Width of the third band of the optical superlattice 4 cos 4x − 4 cos 6x + 10 cos 10x

An atom on the infinite line has H = −d²/dx² + V with V = 4 cos 4x − 4 cos 6x + 10 cos 10x, of period π, in recoil units. Bound the width of band 3, counting the lowest as 1.

Bounds are rounded outwards (lower ones down, upper ones up). Percentages, and bounds on the width for this V, come from the printed numbers.

V is even, so by Floquet theory gap n lies between the levels aₙ and bₙ that grow out of cos nx and sin nx. Band 3 runs from max(a₂, b₂) to min(a₃, b₃), and bounding all four as below shows that these are a₂ and a₃. Subdividing the period proves V ≥ v = −16.5, against −18 from the amplitudes alone.

a₂ is the second level among 1, cos 2x, cos 4x, …, where
V × 1 = 4 cos 4x − 4 cos 6x + 10 cos 10x
V cos 2x = 2 cos 2x − 2 cos 4x + 2 cos 6x + 3 cos 8x + 5 cos 12x
V cos 4x = 2 − 2 cos 2x + 5 cos 6x + 2 cos 8x − 2 cos 10x + 5 cos 14x
V cos 6x = −2 + 2 cos 2x + 5 cos 4x + 2 cos 10x − 2 cos 12x + 5 cos 16x
V cos 8x = 3 cos 2x + 2 cos 4x + 2 cos 12x − 2 cos 14x + 5 cos 18x
Twice the mean of f(H − E)g, for f and g up to cos 8x, is the matrix

  [−2E, 0, 4, −4, 0]
  [0, 6 − E, −2, 2, 3]
  [4, −2, 16 − E, 5, 2]
  [−4, 2, 5, 36 − E, 0]
  [0, 3, 2, 0, 64 − E]

At E = 5.27 its pivots in Gaussian elimination (exact in sign) are −10.5, 0.730, 6.77, 14.9 and −0.766. As two are negative, min–max gives a₂ < 5.27. On the omitted waves H − E ≥ q² + v − E, where q ≥ 10 is the wave number. So the Schur complement is at least the matrix minus Σ uuᵀ/(q² + v − E), with u each wave's column of couplings. For the lower bound take E = 5.06:

omitted | u | denominator
cos 10x | (10, 0, −2, 2, 0) | 100 − 16.5 − 5.06 = 78.44
cos 12x | (0, 5, 0, −2, 2) | 144 − 16.5 − 5.06 = 122.44
cos 14x | (0, 0, 5, 0, −2) | 196 − 16.5 − 5.06 = 174.44
cos 16x | (0, 0, 0, 5, 0) | 256 − 16.5 − 5.06 = 234.44
cos 18x | (0, 0, 0, 0, 5) | 324 − 16.5 − 5.06 = 302.44

The entries that change are
(1, 1): −10.12 − 100/78.44 ≈ −11.394860
(1, 3): 4 + 20/78.44 ≈ 4.254972
(1, 4): −4 − 20/78.44 ≈ −4.254972
(2, 2): 0.94 − 25/122.44 ≈ 0.735818
(2, 4): 2 + 10/122.44 ≈ 2.081673
(2, 5): 3 − 10/122.44 ≈ 2.918327
(3, 3): 10.94 − 4/78.44 − 25/174.44 ≈ 10.745690
(3, 4): 5 + 4/78.44 ≈ 5.050994
(3, 5): 2 + 10/174.44 ≈ 2.057326
(4, 4): 30.94 − 4/78.44 − 4/122.44 − 25/234.44 ≈ 30.749699
(4, 5): 0 + 4/122.44 ≈ 0.032669
(5, 5): 58.94 − 4/122.44 − 4/174.44 − 25/302.44 ≈ 58.801739

The pivots become −11.4, 0.736, 6.90, 14.4 and 0.850. As only one is negative, a₂ ≥ 5.06.

a₃ is the second level among cos x, cos 3x, cos 5x, …, where
V cos x = 2 cos 3x − 2 cos 7x + 5 cos 9x + 5 cos 11x
V cos 3x = 2 cos x − 2 cos 3x + 7 cos 7x − 2 cos 9x + 5 cos 13x
V cos 5x = 5 cos 5x + 2 cos 9x − 2 cos 11x + 5 cos 15x
V cos 7x = −2 cos x + 7 cos 3x + 2 cos 11x − 2 cos 13x + 5 cos 17x
V cos 9x = 5 cos x − 2 cos 3x + 2 cos 5x + 2 cos 13x − 2 cos 15x + 5 cos 19x
Up to cos 9x the matrix is

  [1 − E, 2, 0, −2, 5]
  [2, 7 − E, 0, 7, −2]
  [0, 0, 30 − E, 0, 2]
  [−2, 7, 0, 49 − E, 0]
  [5, −2, 2, 0, 81 − E]

At E = 6.77 its pivots are −5.77, 0.923, 23.2, −0.159 and 78.4. As two are negative, a₃ < 6.77. For the lower bound take E = 6.57:

omitted | u | denominator
cos 11x | (5, 0, −2, 2, 0) | 121 − 16.5 − 6.57 = 97.93
cos 13x | (0, 5, 0, −2, 2) | 169 − 16.5 − 6.57 = 145.93
cos 15x | (0, 0, 5, 0, −2) | 225 − 16.5 − 6.57 = 201.93
cos 17x | (0, 0, 0, 5, 0) | 289 − 16.5 − 6.57 = 265.93
cos 19x | (0, 0, 0, 0, 5) | 361 − 16.5 − 6.57 = 337.93

The entries that change are
(1, 1): −5.57 − 25/97.93 ≈ −5.82528
(1, 3): 0 + 10/97.93 ≈ 0.10211
(1, 4): −2 − 10/97.93 ≈ −2.10211
(2, 2): 0.43 − 25/145.93 ≈ 0.25868
(2, 4): 7 + 10/145.93 ≈ 7.06853
(2, 5): −2 − 10/145.93 ≈ −2.06853
(3, 3): 23.43 − 4/97.93 − 25/201.93 ≈ 23.26535
(3, 4): 0 + 4/97.93 ≈ 0.04085
(3, 5): 2 + 10/201.93 ≈ 2.04952
(4, 4): 42.43 − 4/97.93 − 4/145.93 − 25/265.93 ≈ 42.26773
(4, 5): 0 + 4/145.93 ≈ 0.02741
(5, 5): 74.43 − 4/145.93 − 4/201.93 − 25/337.93 ≈ 74.30880

The pivots become −5.83, 0.945, 23.3, 0.413 and 77.4. As only one is negative, a₃ ≥ 6.57.

So 1.3 ≤ a₃ − a₂ ≤ 1.71. With other numbers of waves in each sector:

waves | a₂ | a₃ | uncertainty/width | time
2 | [−0.6, 6.1] | [6.1, 7.7] | 549% | 2 ms
3 | [4.78, 5.66] | [6.1, 7.7] | 164% | 8 ms
4 | [4.98, 5.46] | [6.57, 6.77] | 45% | 7 ms
5 | [5.06, 5.27] | [6.57, 6.77] | 27% | 6 ms
6 | [5.06, 5.27] | [6.58, 6.75] | 25% | 2 ms
7 | [5.0861, 5.0935] | [6.5974, 6.5995] | 0.63% | 7 ms
8 | [5.0866, 5.0879] | [6.5974, 6.5995] | 0.23% | 11 ms
9 | [5.08670, 5.08694] | [6.597580, 6.597652] | 0.021% | 3 ms
10 | [5.086718, 5.086790] | [6.597581, 6.597640] | 0.0087% | 7 ms
11 | [5.086718, 5.086789] | [6.597581, 6.597630] | 0.0079% | 7 ms
12 | [5.0867209, 5.0867226] | [6.59758318, 6.59758343] | 0.00013% | 7 ms

The width therefore lies in [1.51086058, 1.51086253], about 30% of the free value 9 − 4. Against a₃ ≈ 6.5976, the upper bound from five waves, 6.7672, is 0.1696 too high and the lower one, 6.5775, is 0.0201 too low. Using the smallest denominator throughout would leave it 0.1026 too low. Aronszajn's projection of V − v on the same waves leaves it 0.0163 too low.

A band's Wannier function is centred on x = 0 if its two edges have the same parity, and on π/2 otherwise (Kohn, Zak). Certified with up to 24 waves, and rounded outwards:

band | bottom | top | centre
1 | a₀ ≥ −1.48 | b₁ ≤ −0.89 | π/2
2 | a₁ ≥ −0.54 | b₂ ≤ 0.49 | π/2
3 | a₂ ≥ 5.08 | a₃ ≤ 6.60 | 0
4 | b₃ ≥ 10.98 | b₄ ≤ 15.09 | 0
5 | a₄ ≥ 15.91 | b₅ ≤ 20.68 | π/2

Changing one amplitude:

amplitude of cos 10x | width of band 3
−10 | [2.29, 2.30]
0 | [1.99, 2.00]
5 | [1.76, 1.77]
10 | [1.51, 1.52]
20 | [0.991, 0.992]
30 | [0.571, 0.572]